Spectral gap of a quantum graph with 14 vertices and 22 wires

The wires are AB, AE, AK, AL, BC, BD, BE, CF, CK, CL, DG, DI, DJ, EK, FH, FM, GH, GI, HJ, IK, IL, JN of length 1. The Hamiltonian is −d²/dx², with ψ continuous and outgoing slopes that add up to zero at each vertex, so λ₁ = 0. Bound the gap λ₂. Does an extra wire raise it or lower it?

Bounds are rounded outwards (lower ones down, upper ones up). Percentages and ratios come from the printed bounds.

Cutting FM or JN disconnects the graph, so rearrangement compares it only with an interval of the same length 22 (Nicaise): λ₂ ≥ π²/484 ≥ 0.0203.

From above, take ψ linear on each wire, with A = −6, B = −4, C = −3, D = 3, E = −6, F = 4, G = 4, H = 7, I = −1, J = 9, K = −5, L = −4, M = 5, N = 11.

wire | ℓ | ∫ψ′² | ∫ψ | ∫ψ²
AB | 1 | 4 | −5 | 76/3
AE | 1 | 0 | −6 | 36
AK | 1 | 1 | −11/2 | 91/3
AL | 1 | 4 | −5 | 76/3
BC | 1 | 1 | −7/2 | 37/3
BD | 1 | 49 | −1/2 | 13/3
BE | 1 | 4 | −5 | 76/3
CF | 1 | 49 | 1/2 | 13/3
CK | 1 | 4 | −4 | 49/3
CL | 1 | 1 | −7/2 | 37/3
DG | 1 | 1 | 7/2 | 37/3
DI | 1 | 16 | 1 | 7/3
DJ | 1 | 36 | 6 | 39
EK | 1 | 1 | −11/2 | 91/3
FH | 1 | 9 | 11/2 | 31
FM | 1 | 1 | 9/2 | 61/3
GH | 1 | 9 | 11/2 | 31
GI | 1 | 25 | 3/2 | 13/3
HJ | 1 | 4 | 8 | 193/3
IK | 1 | 16 | −3 | 31/3
IL | 1 | 9 | −5/2 | 7
JN | 1 | 4 | 10 | 301/3
all | 22 | 248 | −3 | 1634/3

With its mean removed, λ₂ ≤ 248/(1634/3 − (−3)²/22) = 16368/35921 ≤ 0.4557.

On all such functions, ∫ψ′² − 0.45∫ψ² has the diagonal (3.4, 3.4, 3.4, 3.4, 2.55, 2.55, 2.55, 2.55, 3.4, 2.55, 3.4, 2.55, 0.85, 0.85) and the off-diagonals −1.075 for ℓ = 1. Of its pivots 3.40, 3.06, 3.02, 2.98, 1.37, 2.13, 2.13, 1.42, 1.45, −0.730, 9.89, 3.73, 0.263, 0.011, one is negative, so these functions' gap exceeds 0.45. The rest of a general ψ vanishes at the vertices, adds its energy without a cross term, and costs at least π². By Cauchy–Schwarz, 1/λ₂ ≤ 1/0.45 + 1/π², so λ₂ ≥ 0.4303. Dividing the wires into equal elements, the same two arguments give:

length | nodes | lower | upper | width/upper | time
1 | 14 | 0.432 | 0.453 | 4.6% | 1 ms
1/2 | 36 | 0.4357 | 0.4406 | 1.1% | 2 ms
1/4 | 80 | 0.4363 | 0.4376 | 0.30% | 4 ms
1/8 | 168 | 0.43654 | 0.43685 | 0.071% | 10 ms

On a wire of length ℓ, a solution of energy k² is fixed by its end values, which allows an exact count. The number of levels below k² is Σ⌊kℓ/π⌋ plus the number of negative Gaussian pivots of the vertex matrix with diagonal Σ cot kℓ and off-diagonals −1/sin kℓ.

Here every kℓ is below π, so only the pivots count.

k | pivots, A to N | count
0.66075 | 5.15, 4.63, 4.57, 4.50, 2.06, 3.22, 3.22, 2.15, 2.18, −1.19, 14.2, 5.60, 0.393, 4.7×10⁻⁵ | 1
0.66076 | 5.15, 4.63, 4.57, 4.50, 2.06, 3.22, 3.22, 2.15, 2.18, −1.19, 14.2, 5.60, 0.393, −4.2×10⁻⁵ | 2

The count alone gives 0.436590 ≤ λ₂ ≤ 0.436604, and its lower bound is 22 times the first one.

An extra wire adds both a connection and some length. The same count is repeated for four of the 91 pairs of vertices, starting where the trial ψ differs most.

added | ℓ | trial ψ at its vertices | new λ₂ ≥ | new λ₂ ≤ | change of midpoint
AN | 1 | −6, 11 | 0.59132 | 0.59133 | +35%
AN | 3 | −6, 11 | 0.48193 | 0.48194 | +10%
AN | 8 | −6, 11 | 0.14050 | 0.14051 | −68%
KM | 1 | −5, 5 | 0.46843 | 0.46844 | +7.3%
KM | 3 | −5, 5 | 0.42877 | 0.42878 | −1.8%
KM | 8 | −5, 5 | 0.13868 | 0.13869 | −68%
EI | 1 | −6, −1 | 0.45334 | 0.45335 | +3.8%
EI | 3 | −6, −1 | 0.40876 | 0.40877 | −6.4%
EI | 8 | −6, −1 | 0.16794 | 0.16795 | −62%
AK | 1 | −6, −5 | 0.41665 | 0.41666 | −4.6%
AK | 3 | −6, −5 | 0.36453 | 0.36454 | −17%
AK | 8 | −6, −5 | 0.15803 | 0.15804 | −64%

Among these, the largest rise is 35%, for AN of length 1, and the largest fall is 68%, for KM of length 8.